Three polarized electrons on a sphere around a monopole

Three polarized electrons move on a continuous sphere of radius R = 0.5 bohr, pierced evenly by six flux quanta (all Landau levels, no Zeeman term). In units of R and ħ²/mR², and with kinetic momenta π, H = Σ½πᵢ² + ΣV over three pairs, with V = 0.5/r along the chord r. E is the lowest level with L = 0.

Bounds are rounded outwards (lower ones down, upper ones up). Gaps come from the printed numbers.

Shells l = 3, 4, 5, 6, … have energies 1.5, 5.5, 10.5, 16.5, … This symmetry first occurs in the configuration (3)³, and has 1, 1, 1, 1, 1, 1, 1, … multiplets at kinetic energies 4.5, 12.5, 13.5, 17.5, 21.5, 22.5, 23.5, … So r ≤ 2 gives E ≥ 4.5 + 3 × 0.25 = 5.25.

In Legendre polynomials 1/r = ΣPₖ and r = 4/3 − (4/5)P₁ − (4/21)P₂ − (4/45)P₃ − (4/77)P₄ − … By exchange symmetry and angular momentum J, that state and the first of some other symmetries have these numbers of pairs.
pair | J | ⟨1/r⟩ = ⟨P₀⟩ + ⟨P₁⟩ + … | ⟨r⟩ | L = 0 | L = 2 | L = 3 | L = 4
(3)², antisymmetric | 1 | 1 − 11/16 + 5/16 − 1/12 + 1/132 + … = 315/572 | 119/65 | 0 | 9/7 | 3/14 | 11/14
(3)², antisymmetric | 3 | 1 − 3/8 − 5/72 + 1/12 − 1/132 + … = 1615/2574 | 1.6397 | 3 | 2/3 | 2 | 2/3
(3)², antisymmetric | 5 | 1 + 3/16 − 25/144 − 1/12 − 17/1452 + … ≈ 0.91833 | 1.2244 | 0 | 22/21 | 11/14 | 65/42
For L = 0, first order is 4.5 + 0.5 × (1.8823), so E ≤ 5.442. Bazley's V ≥ Π(ΠV⁻¹Π)⁻¹Π, with Π projecting on this configuration, puts 1/⟨r⟩ for ⟨1/r⟩, giving 4.5 + 0.5 × (1.8296) ≈ 5.415. The untouched levels start at 12.5, so E ≥ 5.414.

Projecting V + c on all products under a kinetic cut leaves the others above cut − 3c. For example 1/(V + 14.6) ≈ 0.0663 − 0.00197P₁ − 0.00181P₂ − 0.00169P₃ − … Against Rayleigh–Ritz there, relative to the Coulomb shift 0.941:
cut | multiplets | c | lower | upper | gap | time
21.5 | 4 | 5.3 | 5.440573 | 5.440670 | 0.010% | 80 ms
32.5 | 10 | 9 | 5.440632 | 5.440648 | 0.0017% | 0.25 s
49.5 | 22 | 14.6 | 5.440641 | 5.440645 | 0.00043% | 2.0 s
At the last cut c = 0 would give 5.440599. Altogether 5.440641 ≤ E ≤ 5.440645. In the trial state's main configurations, the projected (and trial) state has weight 1.000 (1.000) in (3)³, and its pairs average P₁ ≈ −0.376 (−0.376), P₂ ≈ −0.070 (−0.070) and P₃ ≈ 0.085 (0.085).

The same method encloses those other symmetries' lowest levels.
symmetry | first in | first order | lowest level | against E
L = 2 | (3)³ | 4.5 + 0.5 × (0.7080 + 0.4183 + 0.9621) ≈ 5.544 | [5.53887, 5.53922] | 0.098225 to 0.098579 above
L = 3 | (3)³ | 4.5 + 0.5 × (0.1180 + 1.2549 + 0.7215) ≈ 5.547 | [5.54199, 5.54226] | 0.101345 to 0.101619 above
L = 4 | (3)³ | 4.5 + 0.5 × (0.4327 + 0.4183 + 1.4212) ≈ 5.636 | [5.62834, 5.62875] | 0.187695 to 0.188109 above